Spin conditions in density-matrix bounds: H₂SiN, (7e, 7o)

The model geometry is planar C2v, with these bond lengths in Å: Si–N 1.65; each Si–H 1.49. Angle: H1–Si–H2 115°. H is the Coulomb Hamiltonian of 7 electrons in the 7 natural orbitals of a ²B₂ CASSCF/cc-pVDZ solution, with 8 inner orbitals (6 a₁, 1 b₁, 1 b₂) kept full. This finite model is defined by its integrals in double precision, and its lower bounds say nothing about the continuum.

Orbitals (C2v labels; main atomic weights):
1 (a₁): σ(Si–H); H 1s 48%, Si 3s 33%
2 (b₂): σ(Si–H); H 1s 57%, Si 3p 41%
3 (b₁): π(Si–N); N 2p 59%, Si 3p 40%
4 (b₂): N 2p
5 (b₁): π*(Si–N); Si 3p 59%, N 2p 41%
6 (a₁): σ*(Si–H); H 1s 47%, Si 3s 41%
7 (b₂): σ*(Si–H); Si 3p 54%, H 1s 37%

The determinant Φ with occupations |2221000⟩ and unpaired spins up lies at −344.4294 hartree. E is H's lowest doublet eigenvalue, in millihartree (mEh) from there, and −E will be called the correlation energy. How much does each way of imposing the spin tighten the lower bound, and can the bounds order the doublet and the quartet of this H?

Energy bounds are rounded outwards (lower ones down, upper ones up). The gaps and percentages that follow come from the printed numbers.

⟨H⟩ is linear in the one- and two-electron density matrices (the moments), so its minimum under conditions that every state obeys is a lower bound, here certified in interval arithmetic. The minimizing moments are called the optimum. With annihilators a, occupations n = a†a and their total N, ⟨B†B⟩ ≥ 0 for any linear combination B of monomials aa (D), a†a† (Q) or a†a (G). For aaa (T1) or a†aa (T2), the three-electron terms cancel in ⟨B†B + BB†⟩ ≥ 0. T2′ is ⟨B†B + CC†⟩ ≥ 0, where C is of type a†aa and B adds single annihilators to it.

Full CI (208 ²B₂ functions) gives a state Ψ with the leading weights |2221000⟩ 0.895, |2201200⟩ 0.059, |2211100⟩ 0.018, |1121011⟩ 0.0073, |2021020⟩ 0.0051, |0221020⟩ 0.0028 and occupations 1.980, 1.972, 1.855, 0.999, 0.145, 0.030, 0.018. Ψ proves E ≤ −71.874 and is numerically exact, so a lower bound's gap to that is its own slack. The lowest quartet (⁴B₂, led by |2211100⟩ 0.971, |1111111⟩ 0.0082) is at most 44.211 and the lowest sextet (⁶A₁, led by |2111110⟩ 0.895, |1211101⟩ 0.091) is at most 474.3.

With only ⟨X(N − 7)⟩ = 0, for X = 1 or a†a, every spin is admitted. ⟨X(S_z − 1/2)⟩ = 0 admits every S ≥ 1/2. ⟨S²⟩ = 3/4 can also be put on spin-averaged moments. One can also fix ⟨S²⟩ together with any S_z of the doublet. In the top component, S_z = 1/2, which is Ψ's and has 4 ↑ and 3 ↓ electrons, ⟨S₋S₊⟩ = 3/4 − 1/2×3/2 = 0, so ⟨XS₊⟩ = 0 as well.

Lower bounds on E, with gaps over the correlation energy (– was not run):
imposed | moments | DQG | DQG+T1 | DQG+T1+T2′ | seconds | ⟨S²⟩ at DQG
no spin | 209 | −87.26 (21%) | −76.66 (6.7%) | −72.456 (0.81%) | 0.1/0.2/0.9 | 0.69
S², averaged | 209 | −86.95 (21%) | −76.21 (6.0%) | −72.450 (0.80%) | 0.09/0.2/0.9 | 0.75
S_z = 1/2 alone | 503 | −80.33 (12%) | −73.689 (2.5%) | – | 0.3/0.8 | 0.76
S², S_z = 1/2, S₊ | 503 | −80.06 (11%) | −73.586 (2.4%) | −71.984 (0.15%) | 0.4/0.7/4.3 | 0.75

The top component closes 46% of the averaged DQG gap.

With S_z = 1/2 alone, the DQG optimum breaks ⟨XS₊⟩ = 0 for X = a†₄↓a₄↑.
term of XS₊ | Ψ | that optimum
a†₁↑a†₄↓a₄↑a₁↓ | 0.000 | 0.000
a†₂↑a†₄↓a₄↑a₂↓ | 0.000 | 0.000
a†₃↑a†₄↓a₄↑a₃↓ | −0.006 | −0.006
n₄↓ − n₄↑n₄↓ | 0.013 | 0.021
a†₄↓a†₅↑a₅↓a₄↑ | −0.006 | −0.004
a†₄↓a†₆↑a₆↓a₄↑ | 0.000 | 0.001
a†₄↓a†₇↑a₇↓a₄↑ | 0.000 | −0.002
sum | 0.001 (0 before rounding) | 0.010

Even in the top component, the DQG optimum violates T1, for example on orbitals 2 [σ(Si–H)], 4 [N 2p] and 7 [σ*(Si–H)]. For B = a₇↑a₄↑a₂↑ (braces are anticommutators), {B†, B} = n₂↑n₄↑n₇↑ + (1−n₂↑)(1−n₄↑)(1−n₇↑) = 1 − n₂↑ − n₄↑ − n₇↑ + n₂↑n₄↑ + n₂↑n₇↑ + n₄↑n₇↑ has the mean 0.003 in Ψ, but −0.004 in that optimum. Alone, this inequality gives E ≥ −80.00, closing 0.7% of the gap.

There too, the DQG optimum violates T2, for example on orbitals 1, 2 [σ(Si–H)], 4 [N 2p] and 6, 7 [σ*(Si–H)]. Take B₁ = a†₁↑a₄↑a₂↑ and B₂ = a†₆↑a₇↑a₄↑.
rounded mean of | Ψ | DQG
{B₁†, B₁} = (1−n₁↑)n₂↑n₄↑ + n₁↑(1−n₂↑)(1−n₄↑) = n₁↑ − n₁↑n₂↑ − n₁↑n₄↑ + n₂↑n₄↑ | 0.0096 | 0.0077
{B₂†, B₂} = n₄↑(1−n₆↑)n₇↑ + (1−n₄↑)n₆↑(1−n₇↑) | 0.0082 | 0.0002
{B₁†, B₂} = −[n₄↑ + (1−n₄↑)]a†₂↑a†₆↑a₇↑a₁↑ = −a†₂↑a†₆↑a₇↑a₁↑ | −0.0053 | −0.0055
In the last column the cross term's size exceeds the Cauchy–Schwarz limit √(0.0077×0.0002) = 0.0012. For B = B₁ + 2B₂, ⟨B†B + BB†⟩ = 0.0077 + 4×0.0002 − 4×0.0055 = −0.0135, against 0.0212 in Ψ. Alone, this 2×2 block gives E ≥ −80.03, closing 0.4% of the gap.

With averaged moments, the DQG optimum violates T1, for example on orbitals 3 [π(Si–N)], 4 [N 2p] and 5 [π*(Si–N)]. Take B₁ = a₄↑a₃↓a₃↑ and B₂ = a₅↑a₄↓a₃↑.
rounded mean of | averaged Ψ | DQG
{B₁†, B₁} = n₃↑n₃↓n₄↑ + (1−n₃↑)(1−n₃↓)(1−n₄↑) = 1 − n₃↑ − n₃↓ − n₄↑ + n₃↑n₃↓ + n₃↑n₄↑ + n₃↓n₄↑ | 0.488 | 0.480
{B₂†, B₂} = n₃↑n₄↓n₅↑ + (1−n₃↑)(1−n₄↓)(1−n₅↑) | 0.013 | 0.003
{B₁†, B₂} = [n₃↑ + (1−n₃↑)]a†₃↓a†₄↑a₅↑a₄↓ = a†₃↓a†₄↑a₅↑a₄↓ | 0.067 | 0.072
In the last column the cross term's size exceeds the Cauchy–Schwarz limit √(0.480×0.003) = 0.038. For B = B₁ − 5B₂, ⟨B†B + BB†⟩ = 0.480 + 25×0.003 − 10×0.072 = −0.165, against 0.143 in the averaged Ψ.

The quartet is bounded with averaged moments and ⟨S²⟩ = 15/4. With the top component's bounds and the two trial energies, that encloses its height above the doublet.
conditions | quartet ≥ | at least | at most
DQG | 32.52 | 32.52 − (−71.874) = 104.394 | 44.211 − (−80.06) = 124.271
DQG+T1 | 42.798 | 42.798 − (−71.874) = 114.672 | 44.211 − (−73.586) = 117.797
DQG+T1+T2′ | 43.748 | 43.748 − (−71.874) = 115.622 | 44.211 − (−71.984) = 116.195
DQG proves that the doublet is the lower of the two in these orbitals, and the last rung pins the splitting to a width of 0.573, or 0.49% of the trial energies' difference.